4 bosons with Coulomb, linear and harmonic forces in 3D

In the 3D continuum (ħ = 1), 4 bosons have H = Σ pᵢ²/2 + Σ (−1/rᵢⱼ + rᵢⱼ + rᵢⱼ²), with 6 pairs. Bound the lowest energy E at zero total momentum.

Final and intermediate bounds are rounded outwards (lower ones down, upper ones up), with their coefficients rounded in the safe direction. Gaps come from the printed numbers.

1. Hall and Post's identity. At zero total momentum Σ pᵢ² = Σ (pᵢ − pⱼ)²/4, so H is 1/2 of a sum over pairs of h = −∇² − 2/r + 2r + 2r².

2. A Coulomb envelope. Positive powers of r are convex in 1/r, so they lie above their tangents, and −∇² − g/r ≥ −g²/(2ℓ + 2)² at angular momentum ℓ.
Touching at r = 0.6, h ≥ −∇² + 4.56 − 3.584/r ≥ 4.56 − 3.584²/4 ≥ 1.348.
So E ≥ 3·1.348 ≥ 4.04.

3. Local energies. If φu > 0 and Q = r(h − ε)(φu)/φ ≥ 0, then h ≥ ε at that angular momentum, by Barta's inequality. The polynomial u is the series solution of Q = 0, cut off and rounded down.
ε = 2.56, φ = exp(−1.4r − 0.56r²): Q = −ru″ − (2 − 2.8r − 2.24r²)u′ + (0.8 − 1.16r − 1.136r² + 0.7456r³)u.
Then u = 1 + 0.4r gives Q ≥ 0.28r − 0.704r² + 0.291r³ + 0.298r⁴ ≥ r(r − 0.620)²(0.6605 + 0.298r), term by term.
ε = 2.63, φ = exp(−1.8r − 0.56r²): Q = −ru″ − (2 − 3.6r − 2.24r²)u′ + (1.6 − 2.51r − 2.032r² + 0.7456r³)u.
Then u = 1 + 0.8r + 0.275r² gives Q ≥ 0.172r² − 0.3383r³ + 0.03768r⁴ + 0.2050r⁵ ≥ r²(r − 0.69)²(0.320 + 0.2050r), term by term.
ε = 2.652, φ = exp(−2.1r − 0.56r²): Q = −ru″ − (2 − 4.2r − 2.24r²)u′ + (2.2 − 3.702r − 2.704r² + 0.7456r³)u.
Then u = 1 + 1.1r + 0.556r² + 0.131r³ gives Q ≥ 0.002r + 0.0094r² + 0.1425r³ − 0.2880r⁴ + 0.06032r⁵ + 0.09767r⁶ ≥ r³(r − 0.807)²(0.2179 + 0.09767r), term by term.
The first polynomial gives E ≥ 3·2.56 = 7.68, and the last E ≥ 3·2.652 ≥ 7.95.

4. A trial state. With all 4 in exp(−r²/2), the relative motion has the oscillator energy 9/2, half of it kinetic, and Σ⟨1/rᵢⱼ⟩ = 6·√(2/π) ≥ 4.7873, Σ⟨rᵢⱼ⟩ = 6·2√(2/π) ≤ 9.5747 and Σ⟨rᵢⱼ²⟩ = 6·3 = 18.

5. The upper bound. Stretching that state by t gives ⟨H⟩ ≤ 9/(4t²) − 4.7873/t + 9.5747t + 18t². At t = 0.45, E ≤ 8.43.

Result: 7.95 ≤ E ≤ 8.43. Relative to the trial state's kinetic energy, (9/4)/0.45² ≈ 11.1, the gaps are 39.5% (Coulomb envelope), 6.8% (first polynomial) and 4.3% (last polynomial). The pair's numerical solution, which guided each ε, would give 8.00 (uncertified).

Second case. 4 bosons have H = Σ pᵢ²/2 + Σ (−2/rᵢⱼ + rᵢⱼ + rᵢⱼ²/4), with 6 pairs.

1. Hall and Post's identity. At zero total momentum Σ pᵢ² = Σ (pᵢ − pⱼ)²/4, so H is 1/2 of a sum over pairs of h = −∇² − 4/r + 2r + r²/2.

2. A Coulomb envelope.
Touching at r = 0.4, h ≥ −∇² + 1.84 − 4.384/r ≥ 1.84 − 4.384²/4 ≥ −2.965.
So E ≥ 3(−2.965) ≥ −8.90.

3. Local energies.
ε = −2.404, φ = exp(−2.1r − 0.28r²): Q = −ru″ − (2 − 4.2r − 1.12r²)u′ + (0.2 − 0.326r − 0.352r² + 0.1864r³)u.
Then u = 1 + 0.1r gives Q ≥ 0.114r − 0.273r² + 0.151r³ + 0.0186r⁴ ≥ r(r − 0.7890)²(0.18035 + 0.0186r), term by term.
Hence E ≥ 3(−2.404) ≥ −7.22.

4. A trial state. As in the last case.

5. The upper bound. Stretching that state by t gives ⟨H⟩ ≤ 9/(4t²) − 9.5746/t + 9.5747t + 9t²/2. At t = 0.39, E ≤ −5.33.

Result: −7.22 ≤ E ≤ −5.33. Relative to the trial state's kinetic energy, (9/4)/0.39² ≈ 14.8, the gaps are 24.1% (Coulomb envelope) and 12.8% (last polynomial). The pair's numerical solution would give −7.13 (uncertified).

Third case. 4 bosons have H = Σ pᵢ²/2 + Σ (1/rᵢⱼ + 2rᵢⱼ + rᵢⱼ²/2), with 6 pairs.

1. Hall and Post's identity. At zero total momentum Σ pᵢ² = Σ (pᵢ − pⱼ)²/4, so H is 1/2 of a sum over pairs of h = −∇² + 2/r + 4r + r².

2. A Coulomb envelope.
Touching at r = 0.87, h ≥ −∇² + 9.2307 − 2.344606/r ≥ 9.2307 − 2.344606²/4 ≥ 7.8564.
So E ≥ 3·7.8564 ≥ 23.569.

3. Local energies.
ε = 9.0, φ = exp(−1.1r − 0.4r²): Q = −ru″ − (2 − 2.2r − 1.6r²)u′ + (4.2 − 7.81r + 2.24r² + 0.36r³)u.
Then u = 1 + 2.1r gives Q ≥ 5.63r − 10.9r² + 5.06r³ + 0.756r⁴ ≥ r(r − 0.90)²(6.42 + 0.756r), term by term.
ε = 9.38, φ = exp(−1.7r − 0.4r²): Q = −ru″ − (2 − 3.4r − 1.6r²)u′ + (5.4 − 9.87r + 1.28r² + 0.36r³)u.
Then u = 1 + 2.7r + 2.3r² gives Q ≥ 0.09r + 7.01r² − 11.6r³ + 3.91r⁴ + 0.828r⁵ ≥ r²(r − 1.1)²(5.73 + 0.828r), term by term.
ε = 9.52, φ = exp(−2.1r − 0.4r²): Q = −ru″ − (2 − 4.2r − 1.6r²)u′ + (6.2 − 11.53r + 0.64r² + 0.36r³)u.
Then u = 1 + 3.1r + 3.451r² + 1.686r³ gives Q ≥ 0.004r + 0.0096r² + 5.2939r³ − 8.0222r⁴ + 2.3214r⁵ + 0.60696r⁶ ≥ r³(r − 1.181)²(3.7550 + 0.60696r), term by term.
ε = 9.567, φ = exp(−2.4r − 0.4r²): Q = −ru″ − (2 − 4.8r − 1.6r²)u′ + (6.8 − 12.927r + 0.16r² + 0.36r³)u.
Then u = 1 + 3.4r + 4.418r² + 2.841r³ + 0.9079r⁴ gives Q ≥ 0.005r + 0.0114r² + 0.001314r³ + 2.4474r⁴ − 3.8809r⁵ + 1.1680r⁶ + 0.32684r⁷ ≥ r⁴(r − 1.13)²(1.906 + 0.32684r), term by term.
The first polynomial gives E ≥ 3·9.0 = 27, and the last E ≥ 3·9.567 = 28.701.

4. A trial state. With all 4 in exp(−r²/2), the relative motion has the oscillator energy 9/2, half of it kinetic, and Σ⟨1/rᵢⱼ⟩ = 6·√(2/π) ≤ 4.7874, Σ⟨rᵢⱼ⟩ = 6·2√(2/π) ≤ 9.5747 and Σ⟨rᵢⱼ²⟩ = 6·3 = 18.

5. The upper bound. Stretching that state by t gives ⟨H⟩ ≤ 9/(4t²) + 4.7874/t + 19.150t + 9t². At t = 0.63, E ≤ 28.905.

Result: 28.701 ≤ E ≤ 28.905. Relative to the trial state's kinetic energy, (9/4)/0.63² ≈ 5.67, the gaps are 94.1% (Coulomb envelope), 33.6% (first polynomial) and 3.6% (last polynomial). The pair's numerical solution would give 28.790 (uncertified).